Gap of an XYZ ferromagnet at its factorizing field on the square–octagon lattice

Spins ½ sit on the square–octagon lattice (each site has 2 square bonds and 1 linking bond). H sums a term h over the bonds: P + (3/2)Q on square bonds and P + Q on linking bonds, where P projects on |↑↑⟩ − 2|↓↓⟩ and Q on the singlet. Bound the least nonzero level Δ in the limit of large tori.

All bounds are rounded outwards (lower ones down, upper ones up). The percentage width comes from the printed bounds.

In Pauli matrices, h = 5/8 − (23/40)XX′ − (7/40)YY′ − (1/8)ZZ′ − (3/20)(Z + Z′) on square bonds and h = 1/2 − (9/20)XX′ − (1/20)YY′ − (3/20)(Z + Z′) on linking bonds. The two uniform products of |↑⟩ ± (√2/2)|↓⟩ have zero energy, and overlap by 1/3 per site.

Upper bounds. Call one ground state's spin 0 and the orthogonal spin 1. Then h on square bonds gives 01 the energy 23/20 and 11 the energy 1/5, with amplitude −7/20 for 01 ↔ 10 and −√2/5 for 01 ↔ 11; h on linking bonds gives 01 the energy 9/10 and 11 the energy 1/5, with amplitude −1/10 for 01 ↔ 10 and −√2/5 for 01 ↔ 11. Waves of a few flips become orthogonal to both ground states on large tori. One flip spread evenly over all sites costs 2 × 4/5 + 1 × 4/5 = 12/5. The normalized uniform waves of one flip, two on square bonds and two on linking bonds have the matrix [[12/5,−2√2/5,−2/5], [−2√2/5,43/10,0], [−2/5,0,24/5]], whose lowest level gives Δ ≤ 2.19. Bloch waves of all configurations within 1, 2, 3 moves of one flip (10, 32, 113 per cell, 0.06 s) give 2.19, 2.13, 2.12, and 81.0% of the best one's weight is on single flips. Allowing up to 5 moves gains nothing in the first 3 digits.

Lower bounds come from H² ≥ γH. In H², products of disjoint bonds are ≥ 0, and adjacent ones obey {h,h′} ≥ −c(h + h′), with c set by the worse parity sector of three spins:
linking then square, on ↓↑↑, ↑↓↑, ↑↑↓, ↓↓↓: h + h′ = [[14,−10,0,−8], [−10,25,−15,0], [0,−15,19,−8], [−8,0,−8,32]]/20, {h,h′} = [[40,−95,107,−104], [−95,150,−105,100], [107,−105,60,−124], [−104,100,−124,256]]/200, c = 0.3559 ≤ 0.356
square then square, on ↓↑↑, ↑↓↑, ↑↑↓, ↓↓↓: h + h′ = [[19,−15,0,−8], [−15,30,−15,0], [0,−15,19,−8], [−8,0,−8,32]]/20, {h,h′} = [[120,−285,289,−248], [−285,450,−285,240], [289,−285,120,−248], [−248,240,−248,512]]/400, c = 169/380
Also h ≤ h² ≤ (3/2)h on square bonds and h² = h on linking bonds. So the weakest bonds, the square ones, are left with γ = 1 − 2 × 0.356 − 2 × 169/380 ≈ −0.60, which proves nothing.

Knabe's argument squares the star of bonds at each site, which counts each adjacent pair once and each h² twice. The star of 3 has gap ≥ 0.768. Then the weakest bonds, the square ones, are left with γ = 0.768 + 0.768 − 3/2, and Δ ≥ 0.036.
The squares of bonds have gap ≥ 1.212 (a root of 50x³ − 475x² + 1314x − 984). Square each instead, correct the count of h², and pay c for the adjacent pairs left over. Then the weakest bonds, the linking ones, are left with γ = 1 − 4 × 0.356 ≈ −0.42, which proves nothing.

A semidefinite program instead splits H² − γH, sharing out its nearby products and each P and Q among clusters so that every cluster's operator is ≥ 0:
clusters added | shapes so far | unknown weights | Δ ≥ | seconds
three connected sites | 2 | 6 | fails (≈ −0.29) | 0.02
a site with its neighbours and all their mutual bonds | 3 | 12 | 0.470 | 0.04
loops of 4 and 8 sites | 5 | 26 | 1.15 | 0.7
all connected sets of 4 | 8 | 47 | 1.15 | 0.7
all connected sets of 5 | 15 | 133 | 1.24 | 0.8
Without the products of disjoint bonds, the last row would give 0.490.

So 1.24 ≤ Δ ≤ 2.12, a width of 42% of the upper bound.